Quantum free energy of scalar vibrations on a two-dimensional net with coordination 4 and 5 at T = 1/4

The infinite net has sites A, B and C in each cell (r₁,r₂). The bonds are A–A(0,1), A–B, A–B(1,0), A–C(0,−1), B–B(0,1), B–C, C–C(0,1) and their translates, where a bare letter means cell 0. Each site has one displacement u, with mass 1 on A, B and 2 on C. Bonds have energy ½κ(u − u′)², with κ = 1 on every bond. With ħ and Boltzmann's constant 1, bound W, the excess of the quantum over the classical free energy per mode.

Bounds are rounded outwards (lower ones down, upper ones up), and the gaps between them come from the printed numbers.

W is the mean of g = T ln(sinh y/y), y = 2√x, over the eigenvalues x = ω² of D, the matrix of force constants with each row divided by the mass of its site. As a sum of T ln(1 + x/ν²) over Matsubara frequencies ν, g(x) has derivatives of alternating sign. The absolute entries of D map the site weights (2, 2, 1) to (19, 19, 5), at most 19/2 times as much, so x ≤ 19/2.

Each of the two sites A and B has one spring to mass 2 and four springs to mass 1, so Dᵢᵢ = 5 and (D²)ᵢᵢ = 5² + 1/2 + 4×1 = 59/2.
Site C has two springs to mass 2 and two springs to mass 1, so Dᵢᵢ = 2 and (D²)ᵢᵢ = 2² + 2×1/4 + 2×1/2 = 11/2.

For k = 0, 1, …, the moments mₖ = ⟨xᵏ⟩ begin 1, 4, 43/2, 134, 21923/24, 79273/12, 796727/16, 2321441/6. The means of (19/2 − x)xᵏ begin 11/2, 33/2, 281/4, 8629/24, 99445/48, 622193/48.

A Gauss, Radau or Lobatto rule replaces the spectrum by a few weighted nodes with the same moments up to order K, fixing none, one or both ends of x's range as nodes. The others are the roots of a polynomial that is orthogonal under the weight which vanishes at those ends. The rule integrates a Hermite interpolant of g, whose remainder has one sign, so rules with a node at 0 give lower bounds and the others upper bounds.
K = 1: Lobatto gives (11/19) g(0) + (8/19) g(19/2), so W ≥ 0.384.
   Gauss gives g(4), so W ≤ 0.481.
K = 2: Radau gives (11/43) g(0) + (32/43) g(43/8), so W ≥ 0.448.
   Radau gives (11/13) g(3) + (2/13) g(19/2) ≈ 0.3231 + 0.1405, so W ≤ 0.464.
K = 3: Lobatto gives (913/5339) g(0) + 0.73925 g(281/66) + (295/3287) g(19/2) ≈ 0 + 0.3726 + 0.0819, so W ≥ 0.4545.
   Gauss, from the roots of 22x² − 192x + 295, gives 0.5766 g((96 − √2726)/22) + 0.4234 g((96 + √2726)/22) ≈ 0.1568 + 0.3018, so W ≤ 0.4586.
K = 4: Radau, from the roots of 3540x² − 37096x + 80801, gives 0.10553 g(0) + 0.60682 g(3.0883) + 0.28765 g(7.3908) ≈ 0 + 0.2372 + 0.2194, so W ≥ 0.4566.
   Radau, from the roots of 5478x² − 39281x + 47874, gives 0.44610 g(1.5567) + 0.50347 g(5.6140) + 0.05043 g(19/2) ≈ 0.09825 + 0.31338 + 0.04605, so W ≤ 0.4577.
K = 5: Lobatto, from the roots of 287244x² − 2570808x + 4686247, gives 0.07940 g(0) + 0.51822 g(2.5486) + 0.368980 g(6.40127) + 0.03340 g(19/2) ≈ 0 + 0.17323 + 0.25326 + 0.03050, so W ≥ 0.45699.
   Gauss, from the roots of 102324x³ − 1365096x² + 4891193x − 3926624, gives 0.310088 g(1.12774) + 0.50072 g(4.3003) + 0.1891926 g(7.912876) ≈ 0.051405 + 0.254309 + 0.151610, so W ≤ 0.45733.

Gaps are relative to the last row's midpoint, W ≈ 0.457, and K = 9 is skipped.
K | W ≥ | W ≤ | gap/W
6 | 0.45714 | 0.45725 | 0.024%
7 | 0.457171 | 0.457205 | 0.0074%
8 | 0.457186 | 0.457198 | 0.0026%
10 | 0.4571924 | 0.4571935 | 0.00024%
11 | 0.45719272 | 0.45719310 | 8.3×10⁻⁵%
These rules and 20 exact moments took 0.08 s. The Wigner–Kirkwood series begins 2/3 − 43/90 + 2144/2835 − 21923/14175 ≈ −0.6014, with growing terms from the second on. At K = 8, knowing only x ≤ 19 gives W ≤ 0.457201, and having no ceiling W ≤ 0.457205, which multiply the gap by 1.3 and 1.6.

Doubling the mass of every A changes the moments to 1, 19/6, 167/12, 887/12, 7037/16, …, and K = 11 then gives 0.37995703 ≤ W′ ≤ 0.37995720. The reduced isotopic partition-function ratio r per A has ln r = 3(W − W′)/T, so 0.9268262 ≤ ln r ≤ 0.9268329, where Bigeleisen and Mayer's first-order formula gives 1.67.